Grand potential of free fermions on a three-dimensional net with coordination 3, 4, 5 and 6 at T = 1

The infinite net has sites A, B, C and D in each cell (r₁,r₂,r₃). The bonds are A–B(−1,0,0), A–D, A–D(0,0,−1), A–D(0,−1,−1), B–C, B–C(0,−1,0), C–D, C–D(0,1,0), C–D(0,0,−1) and their translates, where a bare letter means cell 0. Spinless fermions hop with the one-particle matrix h, whose elements are −1 on every bond, at zero chemical potential. With Boltzmann's constant 1, bound W = −T ln 2 − Ω, where Ω is the grand potential per site.

Bounds are rounded outwards (lower ones down, upper ones up), and the gaps between them come from the printed numbers.

Over h's eigenvalues ε, Ω = ⟨ε⟩/2 − T⟨ln 2cosh(ε/2T)⟩. So W is the mean of g(x) = ln cosh((1/2)√x) over the spectrum of x = h². As a sum of T ln(1 + x/ν²) over Matsubara frequencies ν, g has derivatives of alternating sign. The absolute entries of h map the site weights (5, 4, 6, 7) to (25, 17, 29, 33), at most 5 times as much, so x ≤ 25.

Summing the squares in a row of hᵏ gives the diagonal of h²ᵏ.
At A, h²: 4×1² = 4; h⁴: 4² + 3×2² + 11×1² = 39; h⁶: 3×11² + 6² + 4×4² + 2×3² + 11×2² + 12×1² = 537; h⁸: 39² + 3×32² + 4×19² + 4×18² + 17² + 2×12² + 2×8² + 2×7² + 2×6² + 10×4² + 8×3² + 18×2² + 8×1² = 8520.
At B, h²: 3×1² = 3; h⁴: 3² + 2² + 9×1² = 22; h⁶: 2×8² + 6² + 4² + 2×3² + 11×2² + 15×1² = 257; h⁸: 28² + 22² + 2×18² + 2×17² + 2×14² + 13² + 2×12² + 2×6² + 4×5² + 8×4² + 8×3² + 14×2² + 12×1² = 3783.
At C, h²: 5×1² = 5; h⁴: 5² + 5×2² + 9×1² = 54; h⁶: 2×13² + 12² + 2×8² + 2×5² + 4² + 2×3² + 12×2² + 11×1² = 753; h⁸: 54² + 3×32² + 2×31² + 4×22² + 2×19² + 17² + 2×12² + 2×8² + 2×7² + 6×6² + 2×5² + 6×4² + 8×3² + 16×2² + 8×1² = 11877.
At D, h²: 6×1² = 6; h⁴: 6² + 7×2² + 7×1² = 71; h⁶: 2×13² + 12² + 3×11² + 2×5² + 4×4² + 2×3² + 12×2² + 8×1² = 1033; h⁸: 71² + 2×38² + 4×36² + 28² + 2×18² + 2×17² + 2×14² + 13² + 4×9² + 2×8² + 2×6² + 6×5² + 8×4² + 8×3² + 12×2² + 8×1² = 16614.

For k = 0, 1, …, the moments mₖ = ⟨xᵏ⟩ begin 1, 9/2, 93/2, 645, 20397/2, 346219/2, 3073041, 112588401/2. The means of (25 − x)xᵏ begin 41/2, 66, 1035/2, 11853/2, 81853, 2509393/2.

A Gauss, Radau or Lobatto rule replaces the spectrum by a few weighted nodes with the same moments up to order K, fixing none, one or both ends of x's range as nodes. The others are the roots of a polynomial that is orthogonal under the weight which vanishes at those ends. The rule integrates a Hermite interpolant of g, whose remainder has one sign, so rules with a node at 0 give lower bounds and the others upper bounds.
K = 1: Lobatto gives (41/50) g(0) + (9/50) g(25), so W ≥ 0.326.
   Gauss gives g(9/2), so W ≤ 0.481.
K = 2: Radau gives (35/62) g(0) + (27/62) g(31/3), so W ≥ 0.415.
   Radau gives 0.9412 g(132/41) + (105/1786) g(25) ≈ 0.337 + 0.107, so W ≤ 0.444.
K = 3: Lobatto gives 0.4833 g(0) + 0.4905 g(345/44) + 0.02615 g(25) ≈ 0 + 0.3757 + 0.0474, so W ≥ 0.4231.
   Gauss, from the roots of 5x² − 83x + 141, gives 0.7979 g((83 − √4069)/10) + 0.20214 g((83 + √4069)/10) ≈ 0.1780 + 0.2515, so W ≤ 0.4295.
K = 4: Radau, from the roots of 329x² − 7067x + 25869, gives 0.36205 g(0) + 0.51301 g(4.6803) + 0.12494 g(16.800) ≈ 0 + 0.2551 + 0.1715, so W ≥ 0.4266.
   Radau, from the roots of 2779x² − 38817x + 54819, gives 0.743792 g(1.5942) + 0.244804 g(12.374) + 0.0114043 g(25) ≈ 0.13931 + 0.26804 + 0.02068, so W ≤ 0.4281.
K = 5: Lobatto, from the roots of 164457x² − 3113779x + 9647367, gives 0.320784 g(0) + 0.517910 g(3.9027) + 0.155874 g(15.031) + 0.00543208 g(25) ≈ 0 + 0.21985 + 0.19731 + 0.00985, so W ≥ 0.42701.
   Gauss, from the roots of 28098x³ − 770119x² + 4974337x − 4697193, gives 0.63608 g(1.1357) + 0.28153 g(8.0999) + 0.0823890 g(18.1727) ≈ 0.086324 + 0.221373 + 0.119654, so W ≤ 0.42736.

Gaps are relative to the last row's midpoint, W ≈ 0.427, and K = 9 is skipped.
K | W ≥ | W ≤ | gap/W
6 | 0.427185 | 0.427269 | 0.020%
7 | 0.427207 | 0.427229 | 0.0052%
8 | 0.4272180 | 0.4272235 | 0.0013%
10 | 0.42722021 | 0.42722060 | 9.1×10⁻⁵%
These rules and 14 exact moments took 0.5 s. The high-temperature series begins 9/16 − 31/128 + 43/192 − 115583/430080 ≈ 0.2755. At K = 8, knowing only x ≤ 50 gives W ≤ 0.4272259, and having no ceiling W ≤ 0.4272289, which multiply the gap by 1.4 and 2.0.

Now reverse the hopping's sign on the B–C(0,−1,0) bonds.
At A, h²: 4×1² = 4; h⁴: 4² + 3×2² + 11×1² = 39; h⁶: 3×11² + 6² + 3×4² + 8×2² + 14×1² = 493.
At B, h²: 3×1² = 3; h⁴: 3² + 9×1² = 18; h⁶: 3×6² + 5×2² + 17×1² = 145.
At C, h²: 5×1² = 5; h⁴: 5² + 3×2² + 9×1² = 46; h⁶: 12² + 2×11² + 2×6² + 4² + 2×3² + 7×2² + 13×1² = 533.
At D, h²: 6×1² = 6; h⁴: 6² + 6×2² + 7×1² = 67; h⁶: 12² + 5×11² + 4×4² + 2×3² + 10×2² + 10×1² = 881.
The moments become 1, 9/2, 85/2, 513, 14029/2, 206379/2, …, first differing at m₂. With the same K for both models, it takes K = 4 to prove that this lowers Ω, by W ≥ 0.4319 against the old bound, W ≤ 0.4281.